Free energy of a spin-3/2 Heisenberg cluster on a ring of 6

Quantum spins a, b, c, d, e, f of size 3/2 have H = ΣJ S·S′ = a·b + c·d + e·f − 2 (a·f + b·c + d·e). With ħ and Boltzmann's constant 1, bound F = −T ln Z at T = 5.

Bounds are rounded outwards (lower ones down, upper ones up), and the gaps between them come from the printed numbers.

There are 4⁶ = 4096 states. With X = S(S + 1) = 15/4, the means mₙ of Hⁿ over them are m₁ = 0, m₂ = ΣJ²XX′/3 = (3×(15/4)² + 3×4×(15/4)²)/3 = 1125/16 and, with no triangles, m₃ = −ΣJ³XX′/6 = −(3×(15/4)² − 3×8×(15/4)²)/6 = 1575/32. Exact integer traces give the next ones as 3313305/256, 7360425/256, 14003606925/4096.

Adding angular momenta, a·b ≥ −15/4, −2 a·f ≥ −9/2, −2 b·c ≥ −9/2, c·d ≥ −15/4, −2 d·e ≥ −9/2 and e·f ≥ −15/4, so H ≥ −99/4. Likewise a·b ≤ 9/4, −2 a·f ≤ 15/2, −2 b·c ≤ 15/2, c·d ≤ 9/4, −2 d·e ≤ 15/2 and e·f ≤ 9/4, so H ≤ 117/4.

Z/4096 is the mean over the spectrum of φ(x) = exp(−(1/5)x), whose derivatives alternate in sign. A Gauss, Radau or Lobatto rule replaces the spectrum by a few weighted nodes with the same first K moments. It fixes none, one or both of those two ends as nodes, and the others are the roots of an orthogonal polynomial. By Hermite's remainder it overestimates Z if it has a node at −99/4, and otherwise underestimates it.
K = 2: Radau gives (125/1214) φ(−99/4) + 0.8970 φ(125/44) ≈ 14.536 + 0.508, so F ≥ −55.144.
   Radau gives 0.92406 φ(−125/52) + (125/1646) φ(117/4) ≈ 1.4945 + 0.0002, so F ≤ −43.598.
K = 3: Lobatto gives 0.060556 φ(−99/4) + 0.9008 φ(475/1162) + 0.03865 φ(117/4) ≈ 8.549 + 0.830 + 0.0001, so F ≥ −52.782.
   Gauss, from the roots of 80x² − 56x − 5625, gives 0.52085 φ((7 − √28174)/20) + 0.47915 φ((7 + √28174)/20) ≈ 2.602 + 0.083, so F ≤ −46.527.
K = 4: Radau, from the roots of 198960x² − 1136048x − 11157625, gives 0.020397 φ(−99/4) + 0.63279 φ(−5.1594) + 0.3468 φ(10.87) ≈ 2.8795 + 1.7758 + 0.0394, so F ≥ −49.322.
   Radau, from the roots of 271920x² + 987664x − 16287625, gives 0.40256 φ(−9.7657) + 0.5859 φ(6.134) + 0.01155 φ(117/4) ≈ 2.838 + 0.172 + 3×10⁻⁵, so F ≤ −47.098.
K = 5: Lobatto, from the roots of x² − 1.3005x − 57.882, gives 0.012805 φ(−99/4) + 0.52376 φ(−6.986) + 0.45696 φ(8.286) + 0.0064705 φ(117/4) ≈ 1.808 + 2.118 + 0.087 + 2×10⁻⁵, so F ≥ −48.537.
   Gauss, from the roots of x³ − 2.03799x² − 182.646x + 94.0773, gives 0.214981 φ(−12.8025) + 0.614935 φ(0.512884) + 0.170084 φ(14.3276) ≈ 2.782 + 0.555 + 0.010, so F ≤ −47.629.
K = 6: Radau, from the roots of x³ − 8.001x² − 148.6x + 428.5, gives 0.005319 φ(−99/4) + 0.31254 φ(−10.352) + 0.5621 φ(2.633) + 0.1200 φ(15.72) ≈ 0.7509 + 2.4778 + 0.3320 + 0.0052, so F ≥ −47.946.
   Radau, from the roots of x³ + 3.29209x² − 163.286x − 225.187, gives 0.163173 φ(−13.8844) + 0.5844 φ(−1.357) + 0.2500 φ(11.95) + 0.002430 φ(117/4) ≈ 2.6220 + 0.7666 + 0.0229 + 7×10⁻⁶, so F ≤ −47.724.

Twenty traces took 17 s. Gaps are relative to −T ln 4096 − F, which is 6.21 at the last row's midpoint, and K = 11 is skipped.
K | F ≥ | F ≤ | gap
6 | −47.946 | −47.724 | 3.6%
7 | −47.854 | −47.784 | 1.1%
8 | −47.807 | −47.792 | 0.24%
9 | −47.8001 | −47.7966 | 0.056%
10 | −47.79765 | −47.79711 | 0.0087%
12 | −47.797319 | −47.797302 | 0.00027%
13 | −47.7973110 | −47.7973081 | 4.7×10⁻⁵%
For the lower bound at K = 6, the floor −19.91 from a certified diagonalization gives −47.866.

The susceptibility has χT = tr M²e^(−H/T)/Z, with M = ΣSᶻ. The same rules bound that trace, on the spectrum weighted by M², and it is divided by the opposite bound on Z. The mean of M² over all states is ΣX/3 = 15/2, that of M²H is (2/9)ΣJXX′ = −75/8, and higher powers of H give 13125/32, −135885/128, 30424275/512, −324087015/2048. With K = 12:
T | F ≥ | F ≤ | χT ≥ | χT ≤
20 | −168.084 | −168.083 | 7.814 | 7.815
10 | −86.540 | −86.539 | 7.819 | 7.820
5 | −47.798 | −47.797 | 7.155 | 7.156
5/2 | −30.899 | −30.890 | 5.24 | 5.27
5/4 | −24.57 | −24.01 | 1.97 | 4.84